Handy–Bessis bounds for the well x⁸ + 0.5x² − 5x

A particle on the whole line has H = ½p² + V, with V = x⁸ + 0.5x² − 5x and ħ = m = 1. Bound the lowest level, E₀.

Bounds, including derived ones, are rounded outwards (lower ones down, upper ones up). Widths come from the printed numbers.

The lowest state has no node, so μₜ = ∫xᵗψ dx are the moments of a positive measure. For a test function h, (H − E)h = R with
  R = −0.5h″ + (x⁸ + 0.5x² − 5x − E)h.
At E = E₀, ∫Rψ dx = 0. Taking h = xᵗ gives
  μₜ₊₈ + 0.5μₜ₊₂ − 5μₜ₊₁ − Eμₜ − 0.5t(t − 1)μₜ₋₂ = 0
With μ₀ = 1, in terms of E, μ₁, μ₂, μ₃, μ₄ and μ₅,
  μ₈ = E + 5μ₁ − 0.5μ₂
  μ₉ = Eμ₁ + 5μ₂ − 0.5μ₃
  μ₁₀ = 1 + Eμ₂ + 5μ₃ − 0.5μ₄
  μ₁₁ = 3μ₁ + Eμ₃ + 5μ₄ − 0.5μ₅

Their Hankel matrix must be positive. For instance,
  μ₆μ₈ − μ₇² = Eμ₆ + 5μ₁μ₆ − 0.5μ₂μ₆ − μ₇² ≥ 0
  μ₈μ₁₀ − μ₉² = E + 5μ₁ − 0.5μ₂ + E²μ₂ + 5Eμ₃ − 0.5Eμ₄ − E²μ₁² − 5Eμ₁μ₂ + 25μ₁μ₃ + Eμ₁μ₃ − 2.5μ₁μ₄ − 25μ₂² − 0.5Eμ₂² + 2.5μ₂μ₃ + 0.25μ₂μ₄ − 0.25μ₃² ≥ 0
Where that fails, some h has R > 0, which the integral above forbids at E₀. At E = −2.5,
  h = x⁴ − 3x³ + 2x² − 0.2x + 1.1
  h″ = 12x² − 18x + 4
  R = x¹² − 3x¹¹ + 2x¹⁰ − 0.2x⁹ + 1.1x⁸ + 0.5x⁶ − 6.5x⁵ + 18.5x⁴ − 17.6x³ + 0.55x² + 3x + 0.75
R is positive, with minimum 0.046 at x ≈ 0.938. As h > 0 too, the local energy E + R/h exceeds E, and E₀ > −2.5 (Barta).
At E = −0.8,
  h = x⁸ − x⁷ − 5x⁶ + 2x⁵ + 9.5x⁴ + 3.2x³ − 4.6x² − 8.36x − 3.34
  h″ = 56x⁶ − 42x⁵ − 150x⁴ + 40x³ + 114x² + 19.2x − 9.2
  R = x¹⁶ − x¹⁵ − 5x¹⁴ + 2x¹³ + 9.5x¹² + 3.2x¹¹ − 4.1x¹⁰ − 13.86x⁹ − 0.04x⁸ + 25.2x⁷ − 37.25x⁶ − 23.3x⁵ + 64.3x⁴ + 1.38x³ − 20.55x² + 0.412x + 1.928
R is positive, with minimum 0.036 at x ≈ 0.480. Here h changes sign at x ≈ −0.553 and 1.59. Kept only where h < 0, so that hR < 0, the test function is a trial state of energy below E, so E₀ < −0.8.
The table has the best bounds found as more moments are used, each with an exactly checked h. Diagonalization guides the search for E. The interval's width is relative to the first excitation energy, E₁ − E₀ ≈ 3.83.

moments up to | matrix size | E₀ | width | seconds
x⁸ | 5 | ≥ −3.7 | — | 0.02
x¹⁰ | 6 | ≥ −3.7 | — | 0.03
x¹² | 7 | ≥ −2.4 | — | 0.03
x¹⁴ | 8 | [−1.52, 0.8] | 0.61 | 0.04
x¹⁶ | 9 | [−1.52, −0.87] | 0.17 | 0.05
x²⁰ | 11 | [−1.151, −1.02] | 0.034 | 0.08
x²⁴ | 13 | [−1.134, −1.110] | 0.0063 | 0.1
x²⁸ | 15 | [−1.1177, −1.1138] | 0.0010 | 0.1
x³² | 17 | [−1.11698, −1.11635] | 1.6×10⁻⁴ | 0.2
x⁴⁰ | 21 | [−1.116593, −1.116576] | 4.4×10⁻⁶ | 0.4

Any positive factor may multiply both the measure and the test function, which changes the recursion. With moments up to x²⁰, and factors scaled to the diagonalized state's size:

factor | E₀ | width
exp(−0.2x²) | [−1.161, −1.04] | 0.032
exp(−0.5x²) | [−1.18, −1.077] | 0.027
exp(−x²) | [−1.18, −1.092] | 0.023
exp(−0.1x⁴) | [−1.144, −1.088] | 0.015
exp(−0.3x⁴) | [−1.130, −1.1146] | 0.0040
exp(−0.7x⁴) | [−1.1212, −1.1141] | 0.0019

With the factor exp(−0.7x⁴),
  R = −0.5h″ + 2.8x³h′ + (x⁸ − 3.92x⁶ + 4.7x² − 5x − E)h
  μₜ₊₈ − 3.92μₜ₊₆ + 0.1(28t + 47)μₜ₊₂ − 5μₜ₊₁ − Eμₜ − 0.5t(t − 1)μₜ₋₂ = 0
At E = −1.15,
  h = x⁸ − 6x⁷ + 6x⁶ + 20x⁵ − 8x⁴ − 20x³ + 22x² + 40x + 20.6
  h′ = 8x⁷ − 42x⁶ + 36x⁵ + 100x⁴ − 32x³ − 60x² + 44x + 40
  h″ = 56x⁶ − 252x⁵ + 180x⁴ + 400x³ − 96x² − 120x + 44
  R = x¹⁶ − 6x¹⁵ + 2.08x¹⁴ + 43.52x¹³ − 31.52x¹² − 98.4x¹¹ + 80.46x¹⁰ − 32.4x⁹ + 94.51x⁸ + 180.3x⁷ − 329.052x⁶ − 73x⁵ + 227.4x⁴ − 33x³ − 29.88x² + 3x + 1.69
R is positive, with minimum 0.043 at x ≈ 0.437. Also h > 0, so E₀ > −1.15.
At E = −1.07,
  h = x⁸ + 2x⁷ − 5x⁶ − 12x⁵ + 7x⁴ + 12x³ − 13.6x² − 27.5x − 12.4
  h′ = 8x⁷ + 14x⁶ − 30x⁵ − 60x⁴ + 28x³ + 36x² − 27.2x − 27.5
  h″ = 56x⁶ + 84x⁵ − 150x⁴ − 240x³ + 84x² + 72x − 27.2
  R = x¹⁶ + 2x¹⁵ − 8.92x¹⁴ − 19.84x¹³ + 26.6x¹² + 59.04x¹¹ − 13.94x¹⁰ − 30.94x⁹ − 75.518x⁸ − 89.46x⁷ + 186.558x⁶ + 67.36x⁵ − 117.59x⁴ − 5.41x³ + 22.668x² − 3.425x + 0.332
R is positive, with minimum 0.034 at x ≈ 0.622. Here h changes sign at x ≈ −0.801 and 2.18, so E₀ < −1.07.

moments up to | E₀ with this factor | width | seconds
x⁸ | ≥ −19.9 | — | 0.03
x¹⁰ | [−3.8, 3.8] | 2.0 | 0.04
x¹² | [−1.44, −0.4] | 0.27 | 0.04
x¹⁴ | [−1.21, −0.86] | 0.091 | 0.05
x¹⁶ | [−1.137, −1.085] | 0.014 | 0.06
x²⁰ | [−1.1212, −1.1141] | 0.0019 | 0.09
x²⁴ | [−1.11689, −1.11636] | 1.4×10⁻⁴ | 0.1
x²⁸ | [−1.116605, −1.116577] | 7.3×10⁻⁶ | 0.2
x³² | [−1.1165879, −1.11658555] | 6.1×10⁻⁷ | 0.2
x⁴⁰ | [−1.11658606, −1.11658604] | 5.2×10⁻⁹ | 0.4

Let E* be the lowest level for V = x⁸ + 0.25x² − 5x. With test functions exp(−0.7x⁴) h,
  R = −0.5h″ + 2.8x³h′ + (x⁸ − 3.92x⁶ + 4.45x² − 5x − E)h
  μₜ₊₈ − 3.92μₜ₊₆ + 0.05(56t + 89)μₜ₊₂ − 5μₜ₊₁ − Eμₜ − 0.5t(t − 1)μₜ₋₂ = 0
  μ₈ = E + 5μ₁ − 4.45μ₂ + 3.92μ₆
  μ₉ = Eμ₁ + 5μ₂ − 7.25μ₃ + 3.92μ₇
  μ₁₀ = (2500 + 9800E + 49000μ₁ − 43610μ₂ + 2500Eμ₂ + 12500μ₃ − 25125μ₄ + 38416μ₆)/2500
At E = −1.37,
  h = x⁶ + 4x⁵ + 2x⁴ − 8x³ + 9x² + 16x + 9.5
  h′ = 6x⁵ + 20x⁴ + 8x³ − 24x² + 18x + 16
  h″ = 30x⁴ + 80x³ + 24x² − 48x + 18
  R = x¹⁴ + 4x¹³ − 1.92x¹² − 23.68x¹¹ + 1.16x¹⁰ + 47.36x⁹ − 4.53x⁸ + 6.08x⁷ − 24.57x⁶ − 107.32x⁵ + 118.19x⁴ + 20.04x³ − 37.395x² − 1.58x + 4.015
R is positive, with minimum 0.13 at x ≈ 0.524. Also h > 0, so E* > −1.37.
At E = −0.3,
  h = x⁴ − 2x² − 6x − 2
  h′ = 4x³ − 4x − 6
  h″ = 12x² − 4
  R = x¹² − 5.92x¹⁰ − 6x⁹ + 5.84x⁸ + 23.52x⁷ + 23.49x⁶ − 5x⁵ − 19.8x⁴ − 33.5x³ + 14.5x² + 8.2x + 1.4
R is positive, with minimum 0.57 at x ≈ −0.182. Here h changes sign at x ≈ −0.377 and 2.25, so E* < −0.3.
Moments up to x⁴⁰ put E* in [−1.24980058, −1.24980057], and E* − E₀ in [−0.13321454, −0.13321451].